Certifying the spin gap of a C₁₀H₁₀ hydrocarbon with one square in the Pariser–Parr–Pople model

The molecule is C₁₀H₁₀, with the SMILES C=CC(=C)C1=CC(C=C)=C1. Its 10 carbons, numbered in that order, have one π orbital each, and the 10 bonds are 1–2–3–4, 5–6–7–8–9, 3–5, 5–10 and 7–10. The Hamiltonian is H = −Σ tᵢⱼhᵢⱼ + U Σ nᵢ↑nᵢ↓ + Σ Vᵢⱼ(nᵢ − 1)(nⱼ − 1), where hᵢⱼ = Σσ (c†ᵢσ cⱼσ + h.c.) hops along a bond. The hopping tᵢⱼ is 2.6 eV on 1–2, 3–4 and 8–9, 2.2 eV on 2–3, 3–5 and 7–8, and 2.4 eV on the other bonds, with U = 11.26 eV. The geometry is idealized as flat, with bonds of 1.4 Å, regular rings, radial bonds from the rings and 120° angles in the chains; 1–2–3–5, 2–3–5–6 and 10–7–8–9 are trans. The last sum has each pair of atoms once. At r Å apart, Vᵢⱼ is Ohno's form U/√(1 + (Ur/14.4)²) rounded to 0.01 eV, which at the shortest distances gives 7.59 eV at 1.40 Å, 6.11 eV at 1.98 Å and 5.25 eV at 2.425 Å.

For 10 π electrons in this finite lattice model, E(S) is the lowest energy with total spin S. Which spin lies lowest, and by how much?

Bounds are rounded outwards (lower ones down, upper ones up). Gaps and ratios come from the rounded numbers.

The Hückel levels are ±5.516, ±4.074, ±2.767, ±1.777 and 0 (twice) eV, so 10 free electrons leave an open shell, with two in the two orbitals at 0 eV. Atoms 1, 3, 6, 8 and 10 form one sublattice, against five in the other, so Ovchinnikov's rule suggests S = 0. The table has the first four of the six possible spins.

S | multiplets | free electrons | E(S) ≤ (Lanczos vector)
0 | 19,404 | −28.27 | −20.509
1 | 29,700 | −28.27 | −20.207
2 | 12,375 | −24.71 | −17.427
3 | 1,925 | −19.18 | −13.441

The trial states suggest Δ = E(1) − E(0) ≈ 0.302 eV, but a positive lower bound on Δ needs a lower bound on E(1) above −20.509 eV. We minimize ⟨H⟩ over moments for which ⟨A†B⟩ is a positive semidefinite matrix, and verify the dual solution in interval arithmetic. The sector enters as ⟨A†Z⟩ = 0 for Z = Σnᵢ − 10 and the total Sᶻ − S and S⁺, which annihilate a multiplet's top state. Moments are averaged over particle–hole conjugation. Rung 0 draws A and B from 1, cᵢσ, nᵢ, nᵢ↑nᵢ↓, cᵢ↑cᵢ↓ and the spins Sᵢ, and each later rung adds a family, all together with adjoints, spin-rotated images and i ↔ j.

rung | added | moments | seconds | E(0) ≥ | E(1) ≥ | Δ ≥ | Δ ≤
0 | – | 215 and 380 | 0.3 | −28.269 | −28.269 | −7.760 | 8.062
1 | nᵢ↓cᵢ↑ on the 10 atoms | 280 and 515 | 0.5 | −24.239 | −23.784 | −3.275 | 4.032
2 | c†ᵢσ cⱼσ′ and cᵢσ cⱼσ′ on the 10 bonds | 585 and 1246 | 3.3 | −22.050 | −21.201 | −0.692 | 1.843
3 | Sᶻᵢcⱼ↑ + S⁻ᵢcⱼ↓ on the 10 bonds | 809 and 1694 | 5.2 | −21.247 | −20.870 | −0.361 | 1.040
4 | nᵢcⱼ↑ on the 10 bonds | 1161 and 2409 | 13 | −21.041 | −20.625 | −0.116 | 0.834
5 | c†ⱼ↓cᵢ↑cᵢ↓ on the 10 bonds | 1641 and 3378 | 29 | −20.968 | −20.550 | −0.041 | 0.761

No rung proves Δ > 0: the last leaves 0.343 eV between the bounds on E(1), which is 1.1 times the expected gap. The differences of each rung's two lower bounds, 0.455, 0.849, 0.377, 0.416 and 0.418 eV from rung 1 on, are only estimates. At rung 3, a rotation-invariant mixture with only ⟨S²⟩ ≥ 2 has 809 moments and gives E(1) ≥ −21.243 eV, a loss of 0.373 eV. Keeping Sᶻ = 1 but dropping the condition on S⁺ gives −20.872 eV, a loss of 0.002 eV.

Some uncertified moments at rung 5, beside the trial states', are:

moment | S = 0, optimum | S = 0, trial | S = 1, optimum | S = 1, trial
⟨Sᶻ₁⟩ | 0.000 | 0.000 | 0.005 | −0.014
⟨Sᶻ₂⟩ | 0.000 | 0.000 | 0.007 | 0.009
⟨Sᶻ₃⟩ | 0.000 | 0.000 | −0.021 | −0.037
⟨Sᶻ₄⟩ | 0.000 | 0.000 | 0.135 | 0.108
⟨Sᶻ₅⟩ | 0.000 | 0.000 | 0.148 | 0.178
⟨Sᶻ₆⟩ | 0.000 | 0.000 | 0.243 | 0.251
⟨Sᶻ₇⟩ | 0.000 | 0.000 | 0.152 | 0.180
⟨Sᶻ₈⟩ | 0.000 | 0.000 | −0.031 | −0.042
⟨h₁₂⟩ | 1.776 | 1.793 | 1.751 | 1.792
⟨h₂₃⟩ | 0.644 | 0.603 | 0.664 | 0.605
⟨h₃₄⟩ | 1.555 | 1.628 | 1.508 | 1.614
⟨h₃₅⟩ | 0.813 | 0.716 | 0.833 | 0.731
⟨h₅₆⟩ | 0.921 | 0.918 | 0.925 | 0.933
⟨h₅,₁₀⟩ | 0.928 | 0.918 | 0.926 | 0.927
⟨h₆₇⟩ | 0.928 | 0.911 | 0.923 | 0.919
⟨h₇₈⟩ | 0.838 | 0.761 | 0.845 | 0.776
electrons per orbital at −2.767 | 1.929 | 1.922 | 1.923 | 1.926
electrons per orbital at −1.777 | 1.899 | 1.901 | 1.861 | 1.901
electrons per orbital at 0.000 | 1.000 | 1.000 | 1.000 | 1.000
electrons per orbital at 1.777 | 0.101 | 0.099 | 0.139 | 0.099